The lowest band of a two-dimensional electron in a reversing magnetic field

H = −∂²/∂x² + (−i∂/∂y − A(x))² acts in the continuum plane. The field B = A′ is 1 for x < 0, −2 for 0 < x < 0.5 and 1 for x > 0.5, and A(0) = 0. Enclose E, the bottom of the spectrum.

Bounds are rounded outwards (lower ones down, upper ones up), and the least values of G and the parabolas' minima are rounded down. Gaps come from the printed numbers.

Here A = x, −2x and x − 1.5 in turn. For ψ = e^(iky)f(x), the potential for f is (A − k)², with lowest level E(k). The commutator of the two velocities gives H ≥ −B ≥ −1. Keeping some kinetic energy, H ≥ −0.6975∂²/∂x² + 0.55B, a potential with steps 0.55, −1.1 and 0.55 whose spectrum starts above 0.345.

From above, take f = 25 − 4x² on −2.5 < x < 2.5, and 0 elsewhere.
x | ∫f² | ∫f′² | ∫Af² | ∫A²f²
−2.5 to 0 | 2500/3 | 1000/3 | −15625/24 | 15625/21
0 to 0.5 | 4564/15 | 8/3 | −1801/12 | 2084/21
0.5 to 2.5 | 7936/15 | 992/3 | −1088/5 | 19072/105
The best k is ⟨A⟩ ≈ −0.6112, with energy 0.4000 + 0.6150 − 0.3736, so E ≤ 0.642.

At k = −0.5, for any continuous F, expanding ∫(f′ + Ff)² ≥ 0 bounds E(k) by the least of G = F′ − F² + (A + 0.5)².
x | F | G | least
below −1.5 | 0.17 + 0.9x | 1.1211 + 0.694x + 0.19x² | 0.487
−1.5 to −1.25 | 0.08 + 0.84x | 1.0836 + 0.8656x + 0.2944x² | 0.447
−1.25 to −1 | 0.08 + 0.84x | 1.0836 + 0.8656x + 0.2944x² | 0.461
−1 to −0.75 | 0.04 + 0.8x | 1.0484 + 0.936x + 0.36x² | 0.472
−0.75 to −0.5 | −0.02 + 0.72x | 0.9696 + 1.0288x + 0.4816x² | 0.468
−0.5 to −0.25 | −0.08 + 0.6x | 0.8436 + 1.096x + 0.64x² | 0.455
−0.25 to 0 | −0.12 + 0.44x | 0.6756 + 1.1056x + 0.8064x² | 0.449
0 to 0.25 | −0.12 + 0.48x | 0.7156 − 1.8848x + 3.7696x² | 0.480
0.25 to 0.5 | −0.11 + 0.44x | 0.6779 − 1.9032x + 3.8064x² | 0.440
0.5 to 0.75 | −0.11 + 0.44x | 1.4279 − 1.9032x + 0.8064x² | 0.454
0.75 to 1 | −0.23 + 0.6x | 1.5471 − 1.724x + 0.64x² | 0.463
1 to 1.25 | −0.31 + 0.68x | 1.5839 − 1.5784x + 0.5376x² | 0.450
1.25 to 1.5 | −0.36 + 0.72x | 1.5904 − 1.4816x + 0.4816x² | 0.451
1.5 to 1.75 | −0.36 + 0.72x | 1.5904 − 1.4816x + 0.4816x² | 0.450
1.75 to 2 | −0.36 + 0.72x | 1.5904 − 1.4816x + 0.4816x² | 0.472
above 2 | −0.72 + 0.9x | 1.3816 − 0.704x + 0.19x² | 0.733
So E(−0.5) ≥ 0.440, against an uncertified estimate of 0.528.

Outside −3.5 ≤ k ≤ 2.5, |A − k| ≥ 2.5 for 0 ≤ x ≤ 0.5. Any zero of A − k then has 2.5 magnetic lengths of uniform field on each side. Cut out with Neumann ends, that oscillator starts above 0.98|B|, and the potential is higher everywhere else, so E(k) ≥ 0.98. In between, E(k) − k² is a minimum of functions linear in k, so it's concave and lies above its chords. Fine step potentials bound E(k) at each node:
k | E(k) ≥ | parabola below E back to the last node (rounded) | its minimum
−3.5 | 0.999 | – | –
−2.6 | 0.999 | k² + 6.1000k + 10.0990 | 0.796 at −3.05
−1.7 | 0.958 | k² + 4.2544k + 5.3006 | 0.775 at −2.13
−1 | 0.669 | k² + 2.2871k + 1.9561 | 0.648 at −1.14
−0.8 | 0.582 | k² + 1.3650k + 1.0340 | 0.582 at −0.8
−0.5 | 0.528 | k² + 1.1200k + 0.8380 | 0.524 at −0.56
−0.4 | 0.534 | k² + 0.9600k + 0.7580 | 0.527 at −0.48
0 | 0.669 | k² + 0.7375k + 0.6690 | 0.533 at −0.37
0.5 | 0.908 | k² − 0.0220k + 0.6690 | 0.668 at 0.01
1.2 | 0.995 | k² − 1.5757k + 1.4459 | 0.825 at 0.79
2.5 | 0.999 | k² − 3.6969k + 3.9913 | 0.574 at 1.85
The weakest stretch, −0.8 to −0.5, gives E ≥ 0.524.

Finite elements at k = −0.5 give E ≤ 0.528139. Adding nodes where the bound is weakest, with each E(k) bounded to five places:
nodes | weakest k | lower | gap/max abs(B) | seconds
2 | −0.50 | −8.1 | 4.3 | 0.8
4 | 1.18 | −0.8 | 0.66 | 1
7 | 0.46 | 0.454 | 0.037 | 2
11 | −0.56 | 0.5245 | 0.0018 | 3
14 | −0.50 | 0.528065 | 3.7e-5 | 4
With 14 nodes, the parabolas stay above the unrounded upper bound outside [−0.51, −0.48], so any minimizing k lies there.

At k = −0.5, ⟨x⟩ ≈ 0.25, ⟨(A − k)²⟩ ≈ 0.220 and E″ ≈ 1.2, and the regions hold 0.3979, 0.2042 and 0.3979 of the state (uncertified). The band dips at least 0.471 below the bulk Landau level 1.